Bounds on the spin states of a linear bridge between two t₂g⁴ ions

The cluster has eight orbitals and 12 electrons, with model parameters in eV:
- ion A: orbitals xz, yz and xy at ε = −14, with xz raised by 0.5; U = 6, J = 1
- ligand L: orbitals x and y at ε = 0; no interaction
- ion B: orbitals xz, yz and xy at ε = −14, with xz raised by 0.5; U = 6, J = 1
Each atom has Σ εᵢnᵢ + U Σ nᵢ↑nᵢ↓, plus Kanamori's (U − 5J/2)nᵢnⱼ − 2J Sᵢ·Sⱼ + J(c†ᵢ↑c†ᵢ↓cⱼ↓cⱼ↑ + h.c.) for each pair of its orbitals. The hopping −t Σσ (c†ᵢσ cⱼσ + h.c.) has t = 0.9 for A(xz)–L(x), A(yz)–L(y), B(xz)–L(x) and B(yz)–L(y).

E(S) is this finite model's lowest energy with total spin S, measured from −65 eV, the rounded minimum without hopping. Which spin is lowest, and how much of the Hilbert space does a proof need?

Bounds are rounded outwards (lower ones down, upper ones up, after a tiny safety margin that can shift even round values). Unless stated otherwise, differences and percentages come from the printed numbers, and those marked ≤ are rounded up.

Write n(s) for an atom with n electrons and spin s. The atomic multiplets used below are
- A: 4(1) at −32.5; 5(1/2) at −29.5 and −29; 6(0) at −23
- L: 0 for any filling
- B: 3(1/2) at −29.618 and −29.5; 4(1) at −32.5; 4(0) at −30.5; 5(1/2) at −29.5 and −29

Sort the states of spin S into classes by the multiplet on each atom, merging classes that differ by a symmetry of the bond pattern. If a state's parts have lengths xₖ, then ⟨H⟩ ≥ Σ fₖxₖ² − 2Σ τₖₗxₖxₗ, where fₖ is class k's atomic energy and τₖₗ, for l < k, is the norm of the hopping between two classes. So this comparison matrix's lowest eigenvalue bounds E(S) from below. H also conserves the parity of the electron count in each of {A(xz), L(x), B(xz)}, {A(yz), L(y), B(yz)}, A(xy) and B(xy), so each parity sector can have its own matrix, and E(S) is at least the least of their bounds. Numerically a lowest state lies in (even, even, even, even) for S = 0, 1 and 2. There the matrix has 41 classes for S = 0, 29 classes for S = 1 and five classes for S = 2, of which the table lists the main ones.

class | A L B | f | τ to earlier rows, S = 0 | τ to earlier rows, S = 1 | τ to earlier rows, S = 2 | x² at the bound, S = 0 | true weight
1 | 4(1) 4(0) 4(1) | 0 | – | – | – | 0.722 | 0.739
2 | 4(1) 4(0) 4(0) | 2 | no such state | – | no such state | – | –
3 | 5(1/2) 3(1/2) 4(1) | 3 | 1.27 to 1 | 1.27 to 1, 0.900 to 2 | 1.27 to 1 | 0.132 | 0.129
4 | 5(1/2) 3(1/2) 4(1) | 3.5 | 1.27 to 1 | 1.27 to 1, 0.900 to 2 | 1.27 to 1 | 0.098 | 0.096
5 | 5(1/2) 3(1/2) 4(0) | 5 | – | 0.900 to 2 | no such state | 0.002 | 0.0006
6 | 5(1/2) 3(1/2) 4(0) | 5.5 | – | 0.900 to 2 | no such state | 0.001 | 0.0004
7 | 5(1/2) 2(0) 5(1/2) | 6 | 1.56 to 3, 0.900 to 5 | 1.56 to 3, 0.900 to 5 | no such state | 0.010 | 0.008
8 | 5(1/2) 4(0) 3(1/2) | 6 | 0.779 to 3, 0.450 to 5 | 0.779 to 3, 0.450 to 5 | no such state | 0.002 | 0.002
9 | 5(1/2) 4(0) 3(1/2) | 6.382 | 0.938 to 4, 0.541 to 6 | 0.938 to 4, 0.541 to 6 | no such state | 0.002 | 0.002
10 | 5(1/2) 2(0) 5(1/2) | 6.5 | 0.779 to 3, 0.779 to 4, 0.450 to 5, 0.450 to 6 | 0.779 to 3, 0.779 to 4, 0.450 to 5, 0.450 to 6 | no such state | 0.007 | 0.006
11 | 5(1/2) 2(1) 5(1/2) | 6.5 | 0.450 to 3, 0.450 to 4, 0.779 to 5, 0.779 to 6 | 0.900 to 3, 0.900 to 4, 0.779 to 5, 0.779 to 6 | 0.900 to 3, 0.900 to 4 | 0.005 | 0.004
12 | 5(1/2) 2(0) 5(1/2) | 7 | 1.56 to 4, 0.900 to 6 | 1.56 to 4, 0.900 to 6 | no such state | 0.006 | 0.004
13 | 6(0) 2(0) 4(1) | 9.5 | no such state | 0.900 to 3, 0.900 to 4 | no such state | – | –
14 | 6(0) 2(1) 4(1) | 9.5 | 0.900 to 3, 0.900 to 4 | 0.900 to 3, 0.900 to 4 | 0.900 to 3, 0.900 to 4 | 0.004 | 0.004
the rest | … | … | … | … | … | 0.009 | 0.005

With their entries unrounded, the whole matrices' lowest eigenvalues are at least −1.0131, −1.2878 and −0.8692. Next, keep all states below a cut in f. Alone they give an upper bound. Keeping their coupling to the rest, whose own block is replaced by floors from its comparison matrix, gives a lower bound. For S = 0 the cuts keep 8, 9, 118, 240 and 323 of 336 states. The last row is a verified diagonalization, and the others took 1.6 s in all.

method | E(0) | E(1) | E(2)
classes by charge alone | ≥ −1.201 | ≥ −1.194 | ≥ −1.066
classes by multiplet | ≥ −1.457 | ≥ −2.326 | ≥ −1.083
classes by multiplet and parity | ≥ −1.014 | ≥ −1.288 | ≥ −0.870
cut at 1 eV | [−1.014, 0.001] | [−1.288, 0.001] | [−0.870, 0.001]
cut at 3 eV | [−1.014, 0.001] | [−1.288, 0.001] | [−0.870, 0.001]
cut at 6 eV | [−1.014, −0.802] | [−1.017, −0.802] | [−0.870, −0.802]
cut at 10 eV | [−0.997, −0.978] | [−0.950, −0.942] | [−0.870, −0.869]
cut at 16 eV | [−0.992, −0.991] | [−0.950, −0.949] | [−0.870, −0.869]
all states | [−0.9919, −0.9918] | [−0.9496, −0.9495] | [−0.8692, −0.8691]

For S = 0 the multiplet bound in the sector shown misses the last row's upper end by 0.0213 eV, or 2.1% of |E(0)|, which measures the gain from hopping. Making the true state's couplings between classes all negative accounts for 40% of the unrounded slack; that part is interference around loops of classes. Finer classes needn't help: for S = 0, 1 and 2, splitting the charge classes by multiplet lowers the bound. The ground state is a singlet, and the triplet is 42.2 to 42.4 meV higher. Given its upper bound, the rows down to the cut at 10 eV already exclude the other spins shown. Comparing the bounds by multiplet and parity with each other would wrongly favour S = 1. Successive intervals from S = 0 are in the ratio 1 : 1.90, where a Heisenberg coupling gives 1 : 2 and pure double exchange gives equal ones.

With every hopping scaled, the bound by multiplet and parity and a numerical eigenvector give these brackets.

factor | E(0) | E(1) | E(2) | width/|E(0)|
0.25 | [−0.06265, −0.06264] | [−0.0641, −0.0624] | [−0.06199, −0.06198] | ≤0.02%
0.5 | [−0.25048, −0.25010] | [−0.273, −0.246] | [−0.24031, −0.24030] | 0.15%
1.5 | [−2.376, −2.199] | [−3.064, −2.024] | [−1.73396, −1.73395] | 8.0%
2 | [−4.341, −3.816] | [−5.225, −3.369] | [−2.73337, −2.73336] | 14%